Free energy of a sixteen-vertex model on the square lattice

Each edge of the infinite square lattice is empty (0) or carries a bond (1). A vertex has Boltzmann weight 2 with no bond or three bonds; 1 with one bond, two bonds in line or four bonds; and is otherwise forbidden. Bound κ = lim Z^(1/N), where Z sums these weights on a rectangle of N vertices, with the outgoing edges free. The free energy per vertex is −kT ln κ.

Bounds are rounded outwards (lower ones down, upper ones up). Gaps and percentages come from the printed numbers.

Let λₙ and μₙ be the growth factors of Z per row on an open strip and on a cylinder, with rows of n vertices. Building Z column by column instead uses a matrix S that is symmetric, because the weights are mirror symmetric. Rayleigh's principle for S, with half of a strip as trial vector, gives κ^(n−m) ≥ λₙ/λₘ for even m < n, and tr Sⁿ gives κⁿ ≤ μₙ for even n (Calkin–Wilf).

Each growth factor is the top eigenvalue of a transfer matrix T, in which a row stands for the n edges that lead to the next. Rows equivalent under spatial symmetry form one class. Entry (i, j) sums the weights of all rows of class j that can follow one of class i. Rows that are forbidden, or that nothing can follow, are left out.

With no vertices a row is one free edge, so λ₀ = 2.
Strip of 1, on 0, 1: T = [5 3; 3 6], so λ₁ = (11 + √37)/2 ≈ 8.5414.
Strip of 2, on 00, 01, 11: T = [13 14 5; 7 20 9; 5 18 18] has the characteristic factor x³ − 51x² + 569x − 1570, so λ₂ ≈ 36.640.
Cylinder of 2, joined both ways round, on 00, 01, 11: T = [7 8 5; 4 12 3; 5 6 10] has the characteristic factor x³ − 29x² + 199x − 334, so μ₂ ≈ 19.803.
Strip of 3, on 000, 001, 010, 011, 101, 111: T = [34 36 17 22 10 9; 18 49 11 30 21 15; 17 22 37 46 9 13; 11 30 23 58 15 27; 10 42 9 30 45 27; 9 30 13 54 27 54] maps (22, 26, 26, 31, 31, 37) to (3451, 4092, 4094, 4882, 4870, 5825), so 3451/22 ≤ λ₃ ≤ 4882/31. Numerically, λ₃ ≈ 157.35.
Cylinder of 3, on 000, 001, 011, 111: T = [18 27 18 9; 9 31 29 5; 6 29 33 15; 9 15 45 26] maps (34, 35, 41, 49) to (2736, 2825, 3307, 3950), so 2736/34 ≤ μ₃ ≤ 2825/35. Numerically, μ₃ ≈ 80.649.
Strip of 4, on 0000, 0001, 0010, 0011, 0101, 0110, 0111, 1001, 1011, 1111: T = [89 94 88 56 48 25 38 25 32 17; 47 127 52 70 67 19 50 54 63 27; 44 52 121 79 71 53 70 16 49 21; 28 70 79 134 65 31 84 30 90 45; 24 67 71 65 128 39 90 33 96 39; 25 38 106 62 78 113 134 17 42 41; 19 50 70 84 90 67 176 27 84 81; 25 108 32 60 66 17 54 117 126 45; 16 63 49 90 96 21 84 63 180 81; 17 54 42 90 78 41 162 45 162 162] maps (22, 26, 26, 31, 31, 31, 37, 31, 37, 44) to (14802, 17567, 17582, 20968, 20929, 20980, 25030, 20890, 24966, 29860), so 14802/22 ≤ λ₄ ≤ 29860/44. Numerically, λ₄ ≈ 675.95.
Cylinder of 4, on 0000, 0001, 0011, 0101, 0111, 1111: T = [47 92 52 24 40 17; 23 88 74 35 63 9; 13 74 104 32 82 25; 12 70 64 72 90 21; 10 63 82 45 138 39; 17 36 100 42 156 82] maps (20, 22, 26, 26, 31, 37) to (6809, 7516, 8891, 8883, 10609, 12694), so 6809/20 ≤ μ₄ ≤ 12694/37. Numerically, μ₄ ≈ 342.04.

Each eigenvalue lies between a Rayleigh quotient and the largest ratio (Tv)ᵢ/vᵢ of a positive vector (Collatz–Wielandt), and what follows uses those enclosures unrounded, or the exact values. The table skips some odd n, takes the best m, and gives the least gap so far in ln κ over the estimated entropy, Δ ≈ 1.03 per vertex.
n | m | κ ≥ | κ ≤ | gap/Δ | time
1 | 0 | 4.2706 | – | – | <0.01 s
2 | 0 | 4.2801 | 4.4501 | 3.8% | <0.01 s
3 | 2 | 4.2945 | – | 3.5% | <0.01 s
4 | 2 | 4.2951 | 4.3006 | 0.12% | <0.01 s
5 | 4 | 4.2960 | – | 0.10% | <0.01 s
6 | 4 | 4.29610 | 4.29635 | 0.0056% | <0.01 s
8 | 6 | 4.296166 | 4.296179 | 0.00029% | <0.01 s
10 | 8 | 4.29617050 | 4.29617114 | 1.4×10⁻⁵% | 0.01 s
12 | 10 | 4.296170734 | 4.296170771 | 8.4×10⁻⁷% | 0.04 s

In ln κ, the row n = 4 lies 0.024% of Δ below the best lower bound and 0.10% above the best upper one, whereas the naive λ₄^(1/4) = 5.099 lies 17% above the upper.

Altogether 1.4577240989 ≤ ln κ ≤ 1.4577241076. Averaging each vertex weight independently, like Pauling, gives κ ≈ 4 × 17/16 = 4.2500, whose logarithm lies 1.0% of Δ below the lower bound.